Is the CCSD density matrix that of any state? NPN⁻ with N1–P–N2 at 135°, (12e, 10o)

The model geometry is linear, with these bond lengths in Å: each P–N 1.52. From there the angle N1–P–N2 is set to 135°. H is the Coulomb Hamiltonian of 12 electrons in the 10 natural orbitals of a ¹A₁ CASSCF/cc-pVDZ solution, with 9 inner orbitals (5 a₁, 1 b₁, 3 b₂) kept full. This finite model is defined by its integrals in double precision, and its lower bounds say nothing about the continuum.

Orbitals (C2v labels; main atomic weights):
1 (a₁): σ(P–N); N 2p 58%, P 3s 24%
2 (b₁): π(P–N); P 3p 54%, N 2p 46%
3 (b₂): σ(P–N); N 2p 84%, P 3p 12%
4 (a₁): in-plane π(P–N); P 3p 41%, N 2p 27%, P 3s 27%
5 (a₂): nonbonding π; N 2p 96%
6 (b₂): mixed; N 2p 82%, P 3p 12%
7 (a₁): in-plane π*(P–N); N 2p 71%, P 3p 20%
8 (b₁): π*(P–N); N 2p 54%, P 3p 46%
9 (a₁): σ*(P–N); N 2p 36%, P 3s 26%, P 3p 24%
10 (b₂): σ*(P–N); P 3p 42%, N 2p 22%, non-valence 25%

The determinant Φ with occupations |2222220000⟩ lies at −449.4559 hartree. E is H's lowest singlet eigenvalue, in millihartree (mEh) from there, and −E will be called the correlation energy. Which positivity conditions do the CCSD moments break, and does that take the CCSD energy below E?

Energy bounds are rounded outwards (lower ones down, upper ones up), and the Hartree–Fock, MP2, CCSD and CCSD(T) energies towards E. The bounds' gaps, and the percentages that follow, come from the printed numbers.

⟨H⟩ is linear in the one- and two-electron density matrices (the moments), so its minimum under conditions that every state obeys is a lower bound, here certified in interval arithmetic. The minimizing moments are called the optimum. With annihilators a, occupations n = a†a and their total N, ⟨B†B⟩ ≥ 0 for any linear combination B of monomials aa (D), a†a† (Q) or a†a (G). For aaa (T1) or a†aa (T2), the three-electron terms cancel in ⟨B†B + BB†⟩ ≥ 0. The moments are spin-invariant, and obey the sum rules ⟨X(N − 12)⟩ = ⟨XS_z⟩ = 0 for X = 1 or a†a.

Full CI (3,564 ¹A₁ functions) gives a state Ψ with the leading weights |2222220000⟩ 0.839, |2222202000⟩ 0.043, |2222111100⟩ 0.028, |2222020200⟩ 0.012, |2221211001⟩ 0.0095, |2212211010⟩ 0.0090. Ψ proves E ≤ −198.08 and is numerically exact, so a lower bound's gap to that is its own slack. MP2, CCSD (iterated from the CISD amplitudes) and CCSD(T) are floating-point values for the same H, on the restricted Hartree–Fock solution that Φ relaxes to. Its HOMO–LUMO gap is 0.42 hartree. In mEh from Φ, it lies at −6.96, MP2 at −188.66, CCSD at −185.50 and CCSD(T) at −196.32.

The CCSD moments are symmetrized matrix elements between its left (Λ) and right states. They obey the sum rules and give its energy, but since the two states differ, squares need not be positive. Like the optima, they are uncertified. In this selection, n with no arrow counts both spins, and S is an orbital's spin.
rounded mean of | Ψ | CCSD | DQG+T1+T2 | DQG
n₁ | 1.988 | 1.990 | 1.987 | 1.978
n₂ | 1.974 | 1.981 | 1.971 | 1.957
n₃ | 1.967 | 1.973 | 1.966 | 1.954
n₄ | 1.961 | 1.967 | 1.959 | 1.947
n₅ | 1.921 | 1.939 | 1.915 | 1.882
n₆ | 1.841 | 1.867 | 1.838 | 1.812
n₇ | 0.179 | 0.145 | 0.186 | 0.271
n₈ | 0.103 | 0.078 | 0.109 | 0.110
n₉ | 0.043 | 0.035 | 0.044 | 0.053
n₁₀ | 0.024 | 0.024 | 0.025 | 0.035
a†₇↑a†₇↓a₆↓a₆↑ | −0.203 | −0.191 | −0.205 | −0.222
a†₈↑a†₈↓a₅↓a₅↑ | −0.117 | −0.107 | −0.121 | −0.148
a†₇↑a†₇↓a₄↓a₄↑ | −0.075 | −0.067 | −0.076 | −0.082
S₅·S₈ | −0.028 | −0.022 | −0.027 | −0.024
S₆·S₇ | −0.024 | −0.019 | −0.021 | −0.013

An eigenvalue is the least value of a condition's mean square over B with coefficients of norm 1. For the CCSD moments:
condition | eigenvalue | its operator B
D | −0.00029 | 0.90 a₈↓a₈↑ − 0.32 a₇↓a₇↑ + 0.18 a₉↓a₇↑ − 0.18 a₉↑a₇↓ + …
Q | −0.00057 | 0.66 a†₅↑a†₆↓ − 0.66 a†₅↓a†₆↑ + 0.22 a†₂↑a†₄↓ − 0.22 a†₂↓a†₄↑ + 0.10 a†₇↑a†₈↓ + …
G | −0.00044 | 0.95 a†₅↑a₈↓ − 0.28 a†₆↑a₇↓ − 0.10 a†₈↑a₅↓ + …
T1 | −0.00030 | 0.79 a₈↓a₈↑a₂↑ − 0.41 a₉↑a₈↓a₁↑ + 0.29 a₉↓a₈↑a₁↑ − 0.14 a₇↓a₇↑a₂↑ − 0.13 a₉↑a₇↓a₂↑ + …
T2 | −0.0015 | 0.37 n₇↓a₇↑ + 0.29 a†₅↑a₈↑a₆↑ − 0.26 n₆↑a₇↑ + 0.25 n₈↓a₇↑ + 0.23 a†₇↓a₆↓a₆↑ + …

CCSD violates D, for example on orbitals 2 [π(P–N)], 4 [in-plane π(P–N)], 5 [nonbonding π], 6 [mixed], 7 [in-plane π*(P–N)] and 8 [π*(P–N)]. Take B₁ = a₄↑a₂↑, B₂ = a₆↑a₅↑ and B₃ = a₈↑a₇↑.
rounded mean of | Ψ | CCSD
B₁†B₁ = n₂↑n₄↑ | 0.96837 | 0.97450
B₂†B₂ = n₅↑n₆↑ | 0.88996 | 0.90640
B₃†B₃ = n₇↑n₈↑ | 0.01172 | 0.00359
B₁†B₂ = a†₂↑a†₄↑a₆↑a₅↑ | 0.00132 | 0.00124
B₁†B₃ = a†₂↑a†₄↑a₈↑a₇↑ | 0.02517 | 0.02115
B₂†B₃ = a†₅↑a†₆↑a₈↑a₇↑ | 0.06431 | 0.05487
For B = B₁ + 2B₂ − 33B₃, the last column gives ⟨B†B⟩ = 0.97450 + 4×0.90640 + 1089×0.00359 + 4×0.00124 − 66×0.02115 − 132×0.05487 = −0.12417, against 7.14643 in Ψ.

CCSD violates Q, for example on orbitals 5 [nonbonding π], 6 [mixed] and 8 [π*(P–N)]. Take B₁ = a†₈↑a†₈↓, B₂ = a†₆↑a†₆↓ and B₃ = a†₅↑a†₅↓.
rounded mean of | Ψ | CCSD
B₁†B₁ = (1−n₈↑)(1−n₈↓) = 1 − n₈↑ − n₈↓ + n₈↑n₈↓ | 0.9201 | 0.9379
B₂†B₂ = (1−n₆↑)(1−n₆↓) = 1 − n₆↑ − n₆↓ + n₆↑n₆↓ | 0.0502 | 0.0407
B₃†B₃ = (1−n₅↑)(1−n₅↓) = 1 − n₅↑ − n₅↓ + n₅↑n₅↓ | 0.0174 | 0.0128
B₁†B₂ = a₈↓a₈↑a†₆↑a†₆↓ = a†₆↑a†₆↓a₈↓a₈↑ | −0.0129 | −0.0133
B₁†B₃ = a₈↓a₈↑a†₅↑a†₅↓ = a†₅↑a†₅↓a₈↓a₈↑ | −0.1172 | −0.1069
B₂†B₃ = a₆↓a₆↑a†₅↑a†₅↓ = a†₅↑a†₅↓a₆↓a₆↑ | 0.0081 | 0.0078
For B = B₁ − B₂ + 9B₃, the last column gives ⟨B†B⟩ = 0.9379 + 0.0407 + 81×0.0128 + 2×0.0133 − 18×0.1069 − 18×0.0078 = −0.0226, against 0.1501 in Ψ.

CCSD violates G, for example on orbitals 5 [nonbonding π], 6 [mixed], 7 [in-plane π*(P–N)] and 8 [π*(P–N)]. Take B₁ = a†₈↑a₅↓, B₂ = a†₆↑a₇↓ and B₃ = a†₅↑a₈↓.
rounded mean of | Ψ | CCSD
B₁†B₁ = n₅↓(1−n₈↑) = n₅↓ − n₅↓n₈↑ | 0.92736 | 0.94395
B₂†B₂ = (1−n₆↑)n₇↓ = n₇↓ − n₆↑n₇↓ | 0.05506 | 0.04508
B₃†B₃ = (1−n₅↑)n₈↓ = n₈↓ − n₅↑n₈↓ | 0.01871 | 0.01303
B₁†B₂ = a†₅↓a₈↑a†₆↑a₇↓ = −a†₅↓a†₆↑a₈↑a₇↓ | 0.03199 | 0.03224
B₁†B₃ = a†₅↓a₈↑a†₅↑a₈↓ = −a†₅↑a†₅↓a₈↓a₈↑ | 0.11717 | 0.10693
B₂†B₃ = a†₇↓a₆↑a†₅↑a₈↓ = −a†₅↑a†₇↓a₈↓a₆↑ | 0.01112 | 0.01112
For B = B₁ + 2B₂ − 10B₃, the last column gives ⟨B†B⟩ = 0.94395 + 4×0.04508 + 100×0.01303 + 4×0.03224 − 20×0.10693 − 40×0.01112 = −0.02717, against 0.35836 in Ψ.

CCSD violates T1, for example on orbitals 1 [σ(P–N)], 2 [π(P–N)], 3 [σ(P–N)], 4 [in-plane π(P–N)], 5 [nonbonding π], 8 [π*(P–N)] and 9, 10 [σ*(P–N)]. Take B₁ = a₄↑a₂↑a₁↑, B₂ = a₅↑a₃↑a₁↑, B₃ = a₁₀↑a₈↑a₃↑ and B₄ = a₉↑a₈↑a₁↑, with {B₁†, B₃} = 0 (braces are anticommutators).
rounded mean of | Ψ | CCSD
{B₁†, B₁} = n₁↑n₂↑n₄↑ + (1−n₁↑)(1−n₂↑)(1−n₄↑) = 1 − n₁↑ − n₂↑ − n₄↑ + n₁↑n₂↑ + n₁↑n₄↑ + n₂↑n₄↑ | 0.963207 | 0.970010
{B₂†, B₂} = n₁↑n₃↑n₅↑ + (1−n₁↑)(1−n₃↑)(1−n₅↑) | 0.941140 | 0.952882
{B₃†, B₃} = n₃↑n₈↑n₁₀↑ + (1−n₃↑)(1−n₈↑)(1−n₁₀↑) | 0.013242 | 0.011679
{B₄†, B₄} = n₁↑n₈↑n₉↑ + (1−n₁↑)(1−n₈↑)(1−n₉↑) | 0.003882 | 0.002004
{B₁†, B₂} = [n₁↑ + (1−n₁↑)]a†₂↑a†₄↑a₅↑a₃↑ = a†₂↑a†₄↑a₅↑a₃↑ | 0.000194 | 0.000169
{B₁†, B₄} = [n₁↑ + (1−n₁↑)]a†₂↑a†₄↑a₉↑a₈↑ = a†₂↑a†₄↑a₉↑a₈↑ | −0.007114 | −0.006893
{B₂†, B₃} = −[n₃↑ + (1−n₃↑)]a†₁↑a†₅↑a₁₀↑a₈↑ = −a†₁↑a†₅↑a₁₀↑a₈↑ | −0.003873 | −0.003825
{B₂†, B₄} = [n₁↑ + (1−n₁↑)]a†₃↑a†₅↑a₉↑a₈↑ = a†₃↑a†₅↑a₉↑a₈↑ | −0.044517 | −0.041813
{B₃†, B₄} = [n₈↑ + (1−n₈↑)]a†₃↑a†₁₀↑a₉↑a₁↑ = a†₃↑a†₁₀↑a₉↑a₁↑ | 0.001632 | 0.001425
For B = B₁ + 5B₂ − 12B₃ + 112B₄, the last column gives ⟨B†B + BB†⟩ = 0.970010 + 25×0.952882 + 144×0.011679 + 12544×0.002004 + 10×0.000169 − 224×0.006893 + 120×0.003825 − 1120×0.041813 − 2688×0.001425 = −0.132290, against 19.721671 in Ψ.

The lower bounds L are:
conditions | L | gap over −E | seconds
DQ | −1878.25 | 848% | 0.2
DQG | −230.55 | 16% | 0.3
DQG+T1 | −219.51 | 11% | 0.9
DQG+T1+T2 | −200.30 | 1.1% | 8.0
Each comes with an identity ⟨H⟩ − L = a sum of squares, which holds for any moments that obey the sum rules. Split by condition, the certificates found give, in mEh:
certificate | moments | D | Q | G | T1 | T2 | rounding | ⟨H⟩ − L
DQ | Ψ | 514.04 | 1166.11 | – | – | – | 0.02 | 1680.17
DQ | CCSD | 507.11 | 1185.63 | – | – | – | 0.01 | 1692.75
DQG | Ψ | 1.58 | 6.25 | 24.62 | – | – | 0.02 | 32.47
DQG | CCSD | 1.49 | 6.25 | 37.30 | – | – | 0.01 | 45.05
DQG+T1 | Ψ | 0.32 | 2.39 | 10.09 | 8.61 | – | 0.02 | 21.43
DQG+T1 | CCSD | 0.31 | 2.47 | 23.36 | 7.86 | – | 0.01 | 34.01
DQG+T1+T2 | Ψ | 0.00 | 0.02 | 0.55 | 0.00 | 1.64 | 0.01 | 2.22
DQG+T1+T2 | CCSD | 0.00 | 0.03 | 2.73 | 0.00 | 12.03 | 0.01 | 14.80

CCSD is at least 12.58 mEh above E (about 6.4% of −E), although no state has its moments. CCSD(T) is at least 1.76 mEh above E (about 0.89% of −E). MP2 is at least 9.42 mEh above E (about 4.8% of −E).